A sum of squares for two coupled anharmonic coordinates

(a) A particle in two dimensions has H = −∇² + V with V = x⁴ + 2y⁴ − 4xy (ħ²/2m = 1). E₀ is its lowest energy. Enclose E₀ between a sum of squares and a Gaussian.
(b) As in (a), with V = x⁴ + 4y⁴ − 4xy.

Bounds are rounded outwards (lower ones down, upper ones up). Gaps and percentages come from the rounded numbers as printed.

(a) For any real vector field W, H = ΣAᵢ†Aᵢ + U with Aᵢ = ∂ᵢ + Wᵢ and U = V + div W − |W|². So E₀ ≥ min U.

W = (x/2, y/2) has div W = 1 and |W|² = x²/4 + y²/4, so
  U = x⁴ + 2y⁴ − x²/4 − 4xy − y²/4 + 1
    = (x² − y²/2 − 5/8)² + (7/4)(y² − 15/28)² + (xy − 1)² + (x − y)² − 25/28
and E₀ ≥ −25/28 > −0.90.

W = (x − 3y/4, 3y/2 − 3x/4) has div W = 5/2 and |W|² = 25x²/16 − 15xy/4 + 45y²/16, so
  U = x⁴ + 2y⁴ − 25x²/16 − xy/4 − 45y²/16 + 5/2
    = (x² − y²/8 − 25/32)² + (127/64)(y² − 385/508)² + (1/4)(xy − 1/2)² + 5587/8128
and E₀ ≥ 5587/8128 > 0.68.

Upper bound. Let ψ² be Gaussian with covariance C = [[α, κ], [κ, β]] and mean 0, so that its kinetic energy is tr C⁻¹/4. Here ⟨V⟩ = 3α² + 6β² − 4κ. With α = 1/2, β = 1/3 and κ = 1/6, E₀ ≤ (3/5 + 9/10) + (3/4 + 2/3 − 2/3) = 9/4 = 2.25.

So 0.68 ≤ E₀ ≤ 2.25, a gap of 45% of the zero-point energy (3.51). Numerically (uncertified) E₀ ≈ 2.091. On the same scale the lower bounds −0.90 and 0.68 miss it by 85% and 40%, and the upper by 4.5%.

(b) W = (x, y) has div W = 2 and |W|² = x² + y², so
  U = x⁴ + 4y⁴ − x² − 4xy − y² + 2
    = (x² − y²/2 − 1)² + (15/4)(y² − 2/5)² + (xy − 1)² + (x − y)² − 3/5
and E₀ ≥ −3/5 = −0.6.

W = (x/2, y) has div W = 3/2 and |W|² = x²/4 + y², so
  U = x⁴ + 4y⁴ − x²/4 − 4xy − y² + 3/2
    = (x² − y² − 5/8)² + 3(y² − 13/24)² + 2(xy − 1/2)² + (x − y)² − 13/48
and E₀ ≥ −13/48 > −0.28.

W = (x − 2y/3, 5y/3 − 2x/3) has div W = 8/3 and |W|² = 13x²/9 − 32xy/9 + 29y²/9, so
  U = x⁴ + 4y⁴ − 13x²/9 − 4xy/9 − 29y²/9 + 8/3
    = (x² − y²/4 − 13/18)² + (63/16)(y² − 86/189)² + (1/2)(xy − 4/9)² + 698/567
and E₀ ≥ 698/567 > 1.23.

Upper bound. Here ⟨V⟩ = 3α² + 12β² − 4κ. With α = 1/3, β = 1/4 and κ = 1/12, E₀ ≤ (9/11 + 12/11) + (1/3 + 3/4 − 1/3) = 117/44 < 2.66.

So 1.23 ≤ E₀ ≤ 2.66, a gap of 40% of the zero-point energy (3.54). Numerically (uncertified) E₀ ≈ 2.542. On the same scale the lower bounds −0.60, −0.28 and 1.23 miss it by 89%, 80% and 37%, and the upper by 3.3%.